Making a bootstrap see the offset charge of a Cooper-pair box with Josephson energy −6 cos φ − 3 cos 4φ

An island has H = 4(n − g)² + V in units of e²/2C, with V = −6 cos φ − 3 cos 4φ and offset charge g = 0.5. The phase has period 2π, and n = −i d/dφ counts Cooper pairs, with no cut-off. Bound the ground energy E₀.

Bounds, including those on ε and the shift, are rounded outwards (lower ones down, upper ones up). Gaps and percentages come from the printed numbers.

The charging energy is 4n² − 4n + 1. With u = exp(iφ), n − g has the same commutators as n, so squares alone can't prove more than the ground energy at g = 0. But charges are integers, which makes P = n(n − 1) nonnegative.

The bound that ignores the offset is min ε, where ε is the local energy of any exp F at g = 0. Take
  F = 0.83 cos φ + 0.04 cos 4φ
  ∂F = −0.83 sin φ − 0.16 sin 4φ
  ε = −1.429 − 2.68 cos φ + 1.3778 cos 2φ − 0.5312 cos 3φ − 0.44 cos 4φ + 0.5312 cos 5φ + 0.0512 cos 8φ
A sum of squares proves ε ≥ −3.39, so E₀ ≥ −3.39. On the charge states −1, 0, 1, 2,
  H = [9, −3, 0, 0; −3, 1, −3, 0; 0, −3, 1, −3; 0, 0, −3, 9],
and the vector (0.25, 1, 1, 0.25) gives E₀ ≤ −2.76.

Level L imposes ⟨O†O⟩ ≥ 0 on products of up to L of V's exponentials, or up to L − 1 and one charge, and ⟨O†PO⟩ ≥ 0 on products of up to L − 1. The duals are checked exactly. The gap is the distance to the best upper bound, relative to the shift E₀(g) − E₀(0) ≈ 0.0471.

L | free moments | lower bound without P | with P | gap | seconds
1 | 10 | −4.035 | −4.035 | 24 | 0.02
2 | 32 | −2.938 | −2.907 | 0.36 | 0.05
3 | 56 | −2.937036 | −2.889934 | 9.0×10⁻⁴ | 0.2
4 | 80 | −2.937035045 | −2.889891798 | 2.3×10⁻⁷ | 0.7

A trial state with |n| ≤ 30 gives E₀ ≤ −2.889891787. At g = 0, the last bound without P and a similar trial state put E₀(0) in [−2.937035045, −2.937035044], so the shift lies in [0.047143246, 0.047143258]. At level 2 the heaviest term with P is about 1.3 O†PO, with O ≈ 1 − 0.2u − 0.2u⁻¹, rounded to tenths and without any smaller terms.

kept at level 3 (selected cases) | lower bound | part of the full gain
no P | −2.93704 | 0%
only ⟨P⟩ ≥ 0 | −2.93704 | 0%
⟨O†PO⟩ with up to one exponential | −2.90604 | 65.8%
everything | −2.88994 | 100%

The last optimum without P has ⟨n⟩ = g and ⟨n(n − 1)⟩ = 0.12, so ⟨P⟩ ≥ 0 by itself doesn't exclude it.

As the offset varies:

g | E₀, from level 3 and a trial state
0.1 | [−2.932677, −2.932641]
0.2 | [−2.921095, −2.921034]
0.3 | [−2.906562, −2.906469]
0.4 | [−2.894579, −2.894505]